Lattice gas on the Shastry–Sutherland lattice, with a hard core, V₂, V₃, V₄ and V₅

The infinite Shastry–Sutherland lattice has sites (1,−2), (−2,−1), (2,1), (−1,2), repeated with periods (6,0) and (0,6), with metric R² = x² + y². Each site has an occupation n = 0 or 1, and H = Σ V nᵢnⱼ, counting each pair once, with couplings labelled by symmetry class. No two particles may form a pair of class 1.

class | R² | example | pairs per site
1 | 8 | (4,−1) to (2,1) | 1/2
2 | 10 | (2,1) to (−1,2) | 2
3 | 20 | (−2,−1) to (2,1) | 1
4 | 32 | (1,−2) to (5,2) | 1/2
5 | 34 | (1,−2) to (−4,1) | 2

Bound the least energy per site E₀ at each density θ from 0 to close packing, for (V₂, V₃, V₄, V₅) = (5, 1, 1, −1), (6, −2, 2, 1), (8, 2, 1, 1), (5, 3, 2, 3), (5, 3, −1, 1), (4, 1, −1, 1) and (8, 6, −5, 3).

With spatial averages θ = ⟨n⟩ and P = ⟨nᵢnⱼ⟩, the energy per site is E = 2V₂P₂ + V₃P₃ + (1/2)V₄P₄ + 2V₅P₅. An inequality that holds in every state of a small cluster can be averaged over all the cluster's symmetry images. That makes it a linear constraint on these moments in any configuration, periodic or not. Below, a, b, c, … are the values on a cluster's sites, in order, and brackets give the classes of their pairs. Coexisting domains of two structures attain the chord between their points (θ, E). Kanamori's method proves a chord to be E₀ by writing E minus the chord as a sum of nonnegative terms.

For (5, 1, 1, −1), E = 10P₂ + P₃ + (1/2)P₄ − 2P₅. A search of periodic cells suggests these structures, with moments (θ, P₂, P₃, P₄, P₅):
I: the empty lattice; (0, 0, 0, 0, 0); E = 0
II: particles only where y ≡ 1, 8 mod 12 (8-site cell); (1/4, 0, 0, 0, 1/8); E = −1/4
III: particles only where y ≡ 1, 5 mod 9 (12-site cell); (1/3, 0, 1/6, 1/3, 1/6); E = 0
IV: particles only where x ≡ 2 mod 3 (4-site cell); (1/2, 1/4, 0, 0, 1/4); E = 2

On the triangle a (4,−1), b (−1,2), c (1,4) [bc excluded; ab, ac in class 5], the integer N = b+c−a has ⟨N⟩ = θ and ⟨N²⟩ = 3θ − 4P₅, so N(N−1) ≥ 0 gives L₁ = θ − 2P₅ ≥ 0.
Chord I–II is exact, as E + θ = L₁ + 10P₂ + P₃ + (1/2)P₄ ≥ 0.
On the rhombus a (1,−2), b (4,−1), c (2,1), d (5,2) [bc excluded; ab, ac, bd, cd in 2; ad in 4], N = a+b+c+d has ⟨N⟩ = 4θ and ⟨N²⟩ = 4θ + 8P₂ + 2P₄, so (N−1)(N−2) ≥ 0 gives L₂ = 1 − 4θ + 4P₂ + P₄ ≥ 0.
On the square a (1,−2), b (−2,−1), c (2,1), d (−1,2) [ab, ac, bd, cd in 2; ad, bc in 3], N = a+b+c+d has ⟨N⟩ = 4θ and ⟨N²⟩ = 4θ + 8P₂ + 4P₃, so (N−1)(N−2) ≥ 0 gives L₃ = 1 − 4θ + 4P₂ + 2P₃ ≥ 0.
Chord II–III is exact, as E − (3θ − 1) = L₁ + (1/2)L₂ + (1/2)L₃ + 6P₂ ≥ 0.
On (2,1), (−1,2), (1,4) [bc excluded; ab, ac in 2], (a+b+c−1)(a+b+c−2) ≥ 0 gives L₄ = 1 − 3θ + 2P₂ ≥ 0.
Chord III–IV is exact, as E − (12θ − 4) = L₁ + (1/2)L₂ + (1/2)L₃ + 3L₄ ≥ 0.
On (4,−1), (2,1) [excluded], L₅ = ⟨(1−a)(1−b)⟩ = 1 − 2θ ≥ 0.
Also 1/2 − θ = (1/2)L₅, so IV is close-packed.

So at chemical potential μ the ground state has θ = 1/4 for −1 < μ < 3 and θ = 1/3 for 3 < μ < 12. A linear program at fixed θ also bounds E₀, starting from the range that the one-site moment leaves each term alone (Fréchet's inequalities). The table gives its bound at the θ of II, III and IV as larger clusters are admitted, and the worst gap there, relative to |E| = 2 of IV.

θ | 1/4 | 1/3 | 1/2 | gap
each term alone (Fréchet) | −1/2 | −2/3 | −1 | 150%
plus L on ≤ 2 sites | −1/2 | −2/3 | −1 | 150%
plus L on ≤ 3 sites | −1/4 | −1/3 | 2 | 17%
plus L on ≤ 4 sites | −1/4 | 0 | 2 | 0

For (6, −2, 2, 1), E = 12P₂ − 2P₃ + P₄ + 2P₅. The candidates are:
I: θ = 0, E = 0
V: particles only where x + y ≡ 1, 11 mod 12 (8-site cell); (1/4, 0, 1/4, 0, 0); E = −1/2
III: θ = 1/3, E = 1/3
VI: particles only where 3x − y ≡ 1, 11 mod 12 (8-site cell); (1/2, 1/4, 1/2, 0, 1/4); E = 5/2

On (−2,−1), (2,1), (1,4) [bc in 2; ab in 3; ac in 5], (b+c−a)(b+c−a−1) ≥ 0 gives L₆ = θ + P₂ − P₃ − P₅ ≥ 0.
Chord I–V is exact, as E + 2θ = 2L₆ + 10P₂ + P₄ + 4P₅ ≥ 0.
On a (4,−1), b (2,1), c (−1,2), d (1,4) [ab, cd excluded; bc, bd in 2; ac, ad in 5], N = a+b+c+d has ⟨N⟩ = 4θ and ⟨N²⟩ = 4θ + 4P₂ + 4P₅, so (N−1)(N−2) ≥ 0 gives L₇ = 1 − 4θ + 2P₂ + 2P₅ ≥ 0.
Chord V–III is exact, as E − (10θ − 3) = L₂ + 2L₆ + 2L₇ + 2P₂ ≥ 0.
Chord III–VI is exact, as E − (13θ − 4) = L₁ + L₂ + 2L₆ + 3L₇ ≥ 0.
So θ = 1/4 for −2 < μ < 10 and θ = 1/3 for 10 < μ < 13. At θ = 1/2 the linear program's bound, with Fréchet's inequalities always kept, drops from 5/2 to 2 without L₇. No other single L matters there.

For (8, 2, 1, 1), E = 16P₂ + 2P₃ + (1/2)P₄ + 2P₅. The candidates are:
I: θ = 0, E = 0
VII: particles only where x − y ≡ 2 mod 3 (4-site cell); (1/4, 0, 0, 0, 0); E = 0
III: θ = 1/3, E = 5/6
IV: θ = 1/2, E = 9/2

Chord I–VII is exact, as E = 16P₂ + 2P₃ + (1/2)P₄ + 2P₅ ≥ 0.
Chord VII–III is exact, as E − (10θ − 5/2) = (1/2)L₂ + L₃ + L₇ + 8P₂ ≥ 0.
Chord III–IV is exact, as E − (22θ − 13/2) = 4L₁ + (1/2)L₂ + L₃ + 5L₇ ≥ 0.
So θ = 1/4 for 0 < μ < 10 and θ = 1/3 for 10 < μ < 22. At θ = 1/2 the linear program's bound drops from 9/2 to 4 without L₇. No other single L matters there.

For (5, 3, 2, 3), E = 10P₂ + 3P₃ + P₄ + 6P₅. The candidates are:
I: θ = 0, E = 0
VII: θ = 1/4, E = 0
IV: θ = 1/2, E = 4

Chord I–VII is exact, as E = 10P₂ + 3P₃ + P₄ + 6P₅ ≥ 0.
Chord VII–IV is exact, as E − (16θ − 4) = L₂ + 3L₇ + 3P₃ ≥ 0.
So θ = 1/4 for 0 < μ < 16. At θ = 1/2 the linear program's bound drops from 4 to 5/2 without L₇. No other single L matters there.

For (5, 3, −1, 1), E = 10P₂ + 3P₃ − (1/2)P₄ + 2P₅. The candidates are:
I: θ = 0, E = 0
VIII: particles only where x − y ≡ 1, 2 mod 9 (12-site cell); (1/6, 0, 0, 1/6, 0); E = −1/12
VII: θ = 1/4, E = 0
III: θ = 1/3, E = 2/3
IV: θ = 1/2, E = 3

On (1,−2), (5,2) [in class 4], L₈ = ⟨b(1−a)⟩ = θ − P₄ ≥ 0.
Chord I–VIII is exact, as E + (1/2)θ = (1/2)L₈ + 10P₂ + 3P₃ + 2P₅ ≥ 0.
On a (1,−2), b (−2,−1), c (4,−1), d (2,1), e (−1,2), f (5,2), g (1,4), add these lines, whose means follow the arrows:
  f − (b + c + d + e + g) → −4θ
  ab + be + cf + de + df + dg → 6P₂
  2ae + bd + fg → 4P₃
  −2af → −2P₄
  bg + ce + cg → 3P₅
  bc − ef → 0, in a further class 6, with R² = 36
Over 72 allowed states the least sum is −1, so L₉ = 1 − 4θ + 6P₂ + 4P₃ − 2P₄ + 3P₅ ≥ 0.
Chord VIII–VII is exact, as E − (θ − 1/4) = (1/4)L₉ + (17/2)P₂ + 2P₃ + (5/4)P₅ ≥ 0.
On (1,−2), (−1,2), (5,2) [ab in 3; ac in 4; bc in 6], (a+b−c)(a+b−c−1) ≥ 0 gives θ + P₃ − P₄ − P₆ ≥ 0. On a (1,−2), b (4,−1), c (2,1), d (−1,2), e (1,4) [bc, de excluded; ab, ac, cd, ce in 2; ad in 3; bd, be in 5; ae in 6], N = a+b+c+d+e has ⟨N⟩ = 5θ and ⟨N²⟩ = 5θ + 8P₂ + 2P₃ + 4P₅ + 2P₆, so (N−1)(N−2) ≥ 0 gives 1 − 5θ + 4P₂ + P₃ + 2P₅ + P₆ ≥ 0. Adding these two cancels P₆ and leaves L₁₀ = 1 − 4θ + 4P₂ + 2P₃ − P₄ + 2P₅ ≥ 0.
Chord VII–III is exact, as E − (8θ − 2) = L₃ + (1/2)L₇ + (1/2)L₁₀ + 3P₂ ≥ 0.
On a (5,−4), b (1,−2), c (7,−2), d (4,−1), e (2,1), f (−1,2), g (5,2), k (1,4), add:
  −(a + b + c + f + g + k) − 2(d + e) → −10θ
  ad + bd + be + cd + dg + ef + eg + ek → 8P₂
  ab + bf + cg + gk → 4P₃
  −bg → −P₄
Over 108 allowed states the least sum is −3, so L₁₁ = 3 − 10θ + 8P₂ + 4P₃ − P₄ ≥ 0.
Chord III–IV is exact, as E − (14θ − 4) = L₁ + (1/2)L₃ + 2L₇ + (1/2)L₁₁ ≥ 0.
So θ = 1/6 for −1/2 < μ < 1, θ = 1/4 for 1 < μ < 8 and θ = 1/3 for 8 < μ < 14. At θ = 1/2 the linear program's bound drops from 3 to 5/2 without L₇ and 11/4 without L₁₁. No other single L matters there.

For (4, 1, −1, 1), E = 8P₂ + P₃ − (1/2)P₄ + 2P₅. The candidates are:
I: θ = 0, E = 0
VIII: θ = 1/6, E = −1/12
VII: θ = 1/4, E = 0
III: θ = 1/3, E = 1/3
IX: particles only at (1,−8), (7,−8), (−2,−7), (−7,−4), (5,−4), (1,−2), (10,−1), (−4,1), (2,1), (−7,2), (5,2), (13,4), (−2,5), (2,7), (8,7), (−2,11), with periods (18,−6), (6,18) (40-site cell); (2/5, 1/10, 3/20, 2/5, 1/5); E = 23/20
X: particles only at (4,−7), (1,−2), (7,−2), (10,−1), (2,1), (−7,2), (−1,2), (5,2), (−2,5), (2,7), (1,10), with periods (6,12), (12,−12) (24-site cell); (11/24, 3/16, 1/6, 5/12, 11/48); E = 23/12
IV: θ = 1/2, E = 5/2

Chord I–VIII is exact, as E + (1/2)θ = (1/2)L₈ + 8P₂ + P₃ + 2P₅ ≥ 0.
Chord VIII–VII is exact, as E − (θ − 1/4) = (1/4)L₉ + (13/2)P₂ + (5/4)P₅ ≥ 0.
Chord VII–III is exact, as E − (4θ − 1) = (1/2)L₇ + (1/2)L₁₀ + 5P₂ ≥ 0.
Chord III–IX is exact, as E − ((49/4)θ − 15/4) = 2L₁ + 3L₇ + (1/4)L₈ + (1/4)L₁₁ ≥ 0.
On a (1,−2), b (5,2), c (1,4), d (−1,2) [cd excluded; bc, da in 3; ab in 4], one of a = b, b ≠ c, c ≠ d, d ≠ a must fail. Their failure rates obey (2θ − 2P₄) + 2(1 − 2θ + 2P₃) + (1 − 2θ) ≥ 1, or L₁₂ = 1 − 2θ + 2P₃ − P₄ ≥ 0.
On a (1,−2), b (−2,−1), c (−4,1), d (2,1), e (−1,2), f (5,2), g (1,4), k (−2,5), l (4,5), m (2,7), add:
  −2(a + d + f) − 4(b + c + e + g + l + m) → −30θ
  2(ab + be + ce + de + dg + fl + gl + gm) + ad + df → 18P₂
  2(ae + bd + ck + dl + fg + km) → 12P₃
  −2af − 4dk → −6P₄
  2(ac + fm) → 4P₅
Over 432 allowed states the least sum is −10, so L₁₃ = 5 − 15θ + 9P₂ + 6P₃ − 3P₄ + 2P₅ ≥ 0.
Chord IX–X is not proved: E − ((92/7)θ − 633/154) = (27/11)L₁ + (254/77)L₇ + (5/154)L₁₂ + (12/77)L₁₃ ≥ 0 falls 1/308 short.
Chord X–IV is exact, as E − (14θ − 9/2) = 3L₁ + 4L₇ + (1/2)L₁₂ ≥ 0.
So θ = 1/6 for −1/2 < μ < 1, θ = 1/4 for 1 < μ < 4 and θ = 1/3 for 4 < μ < 49/4. This leaves out the structures next to an unproved chord. At θ = 1/2 the linear program's bound drops from 5/2 to 49/24 without L₇ and 59/24 without L₁₂. No other single L matters there.

For (8, 6, −5, 3), E = 16P₂ + 6P₃ − (5/2)P₄ + 6P₅. The candidates are:
I: θ = 0, E = 0
VIII: θ = 1/6, E = −5/12
VII: θ = 1/4, E = 0
III: θ = 1/3, E = 7/6
IX: θ = 2/5, E = 27/10
IV: θ = 1/2, E = 11/2

Chord I–VIII is exact, as E + (5/2)θ = (5/2)L₈ + 16P₂ + 6P₃ + 6P₅ ≥ 0.
Chord VIII–VII is exact, as E − (5θ − 5/4) = (5/4)L₉ + (17/2)P₂ + P₃ + (9/4)P₅ ≥ 0.
Chord VII–III is exact, as E − (14θ − 7/2) = (1/2)L₃ + (1/2)L₇ + (5/2)L₁₀ + 3P₂ ≥ 0.
On a (1,−2), b (2,1), c (−1,2), d (5,2), e (1,4), add:
  −2(b + c + e) → −6θ
  2(bc + be) + ab + bd → 6P₂
  2(ac + de) → 4P₃
  −2ad → −2P₄
Over 24 allowed states the least sum is −2, so L₁₄ = 1 − 3θ + 3P₂ + 2P₃ − P₄ ≥ 0.
Chord III–IX is exact, as E − (23θ − 13/2) = 3L₇ + (1/2)L₁₁ + 2L₁₄ ≥ 0.
On a (4,−7), b (2,−5), c (5,−4), d (1,−2), e (7,−2), f (−2,−1), g (4,−1), k (10,−1), l (−4,1), m (2,1), o (8,1), p (−1,2), r (5,2), s (1,4), t (4,5), u (2,7), add:
  −(b + f + o + t) − 2(a + c + e + k + l + p + s + u) − 3(d + r) − 4(g + m) → −34θ
  ac + bc + bd + cg + df + dg + dm + eg + ek + eo + fp + gr + lp + mp + mr + ms + or + rt + st + su → 20P₂
  2(bg + fm + go + mt) + cd + dp + er + rs → 12P₃
  −dr − 2(bf + ot) → −5P₄
  ad + dl + kr + ru → 4P₅
  ag + gk + lm + mu − (bm + fg + gt + mo) → 0, in class 6
Over 8,748 allowed states the least sum is −11, so L₁₅ = 11 − 34θ + 20P₂ + 12P₃ − 5P₄ + 4P₅ ≥ 0.
Chord IX–IV is exact, as E − (28θ − 17/2) = L₁ + 3L₇ + (1/2)L₁₅ ≥ 0.
So θ = 1/6 for −5/2 < μ < 5, θ = 1/4 for 5 < μ < 14, θ = 1/3 for 14 < μ < 23 and θ = 2/5 for 23 < μ < 28. At θ = 1/2 the linear program's bound drops from 11/2 to 9/2 without L₇. No other single L matters there.

The searches whose results were kept took 2 s.